A sum of squares for a Heisenberg magnet on two fused pentagons

Site i has spin sᵢ and spin vector Sᵢ (ħ = 1). Enclose the lowest eigenvalue E₀ of
  H = 3S₁·S₂ + 2S₁·S₅ + 3S₁·S₈ + 3S₂·S₃ + 3S₃·S₄ + 3S₄·S₅ + 3S₅·S₆ + 3S₆·S₇ + 3S₇·S₈, with all spins 1/2

Bounds are rounded outwards (lower ones down, upper ones up). Percentages come from the rounded numbers as printed.

The aim is to write the energy as a constant plus squares A†A, whose means cannot be negative. Write [i j] for 4Sᵢ·Sⱼ. For spins ½, [i j]² = 3 − 2[i j] and [i j][j k] + [j k][i j] = 2[i k]. H is unchanged by the site permutations (1 5)(2 4)(6 8) and (2 8)(3 7)(4 6). Average the ground state over the group that these generate, and write ≃ between operators that then have equal means. Let K = 4H ≃ 12[1 2] + 2[1 5] + 12[2 3], and take
  A₁ = 2 − [1 7] − [5 7]
    A₁² = 10 − 6[1 7] − 6[5 7] + 2[1 5] ≃ 10 − 12[1 3] + 2[1 5]
  A₂ = 3 + [1 2] + [1 3] + [2 3]
    A₂² = 18 + 6[1 2] + 6[1 3] + 6[2 3]
Let W = A₁² + 2A₂², and compare it with the energy term by term:
operator | coefficient in W | in K
[1 2] | 2·6 = 12 | 12
[1 5] | 2 | 2
[2 3] | 2·6 = 12 | 12
[1 3] | −12 + 2·6 = 0 | 0
1 | 10 + 2·18 = 46 | 0
So K ≃ W − 46. As ⟨W⟩ ≥ 0, 4E₀ ≥ −46.

For an upper bound, take −2a + 2b + c + d, where a = (1,2)(3,4)(5,6)(7,8), b = (1,8)(2,3)(4,5)(6,7), c = (1,2)(3,6)(4,5)(7,8), d = (1,8)(2,7)(3,4)(5,6) are products of singlets (↑↓ − ↓↑)/√2. Between two of them, Sᵢ·Sⱼ is −3/4 or 3/4 times the overlap if their bonds link i to j in an odd or even number of steps, and otherwise 0. So
  ⟨a|H|a⟩ = (3/4)(−3 − 3 − 3 − 3) = −9
  ⟨a|b⟩ = −1/8, ⟨a|H|b⟩ = (−3/32)(−3 + 2 − 3 − 3 − 3 − 3 − 3 − 3 − 3) = 33/16
  ⟨a|c⟩ = −1/2, ⟨a|H|c⟩ = (−3/8)(−3 − 3 − 3 − 3 − 3) = 45/8
  ⟨a|d⟩ = −1/2, ⟨a|H|d⟩ = (−3/8)(−3 − 3 − 3 − 3 − 3) = 45/8
  ⟨b|H|b⟩ = (3/4)(−3 − 3 − 3 − 3) = −9
  ⟨b|c⟩ = 1/4, ⟨b|H|c⟩ = (3/16)(−3 − 3 − 3 − 3 − 3 − 3) = −27/8
  ⟨b|d⟩ = 1/4, ⟨b|H|d⟩ = (3/16)(−3 − 3 − 3 − 3 − 3 − 3) = −27/8
  ⟨c|H|c⟩ = (3/4)(−3 − 3 − 3) = −27/4
  ⟨c|d⟩ = 1/4, ⟨c|H|d⟩ = (3/16)(−3 − 3 − 3 − 3 − 3 − 3) = −27/8
  ⟨d|H|d⟩ = (3/4)(−3 − 3 − 3) = −27/4
and ⟨H⟩ = [4·(−9) − 8·(33/16) − 4·(45/8) − 4·(45/8) + 4·(−9) + 4·(−27/8) + 4·(−27/8) − 27/4 + 2·(−27/8) − 27/4]/[4 − 8·(−1/8) − 4·(−1/2) − 4·(−1/2) + 4 + 4·(1/4) + 4·(1/4) + 1 + 2·(1/4) + 1] = −723/70 ≤ −10.3285.

Hence −11.5 ≤ E₀ ≤ −10.3285, a gap of 11% of the trial energy's depth below the spectrum's mean (at 0). Numerically (uncertified) E₀ ≈ −10.7102, so the lower bound has 67% of the slack.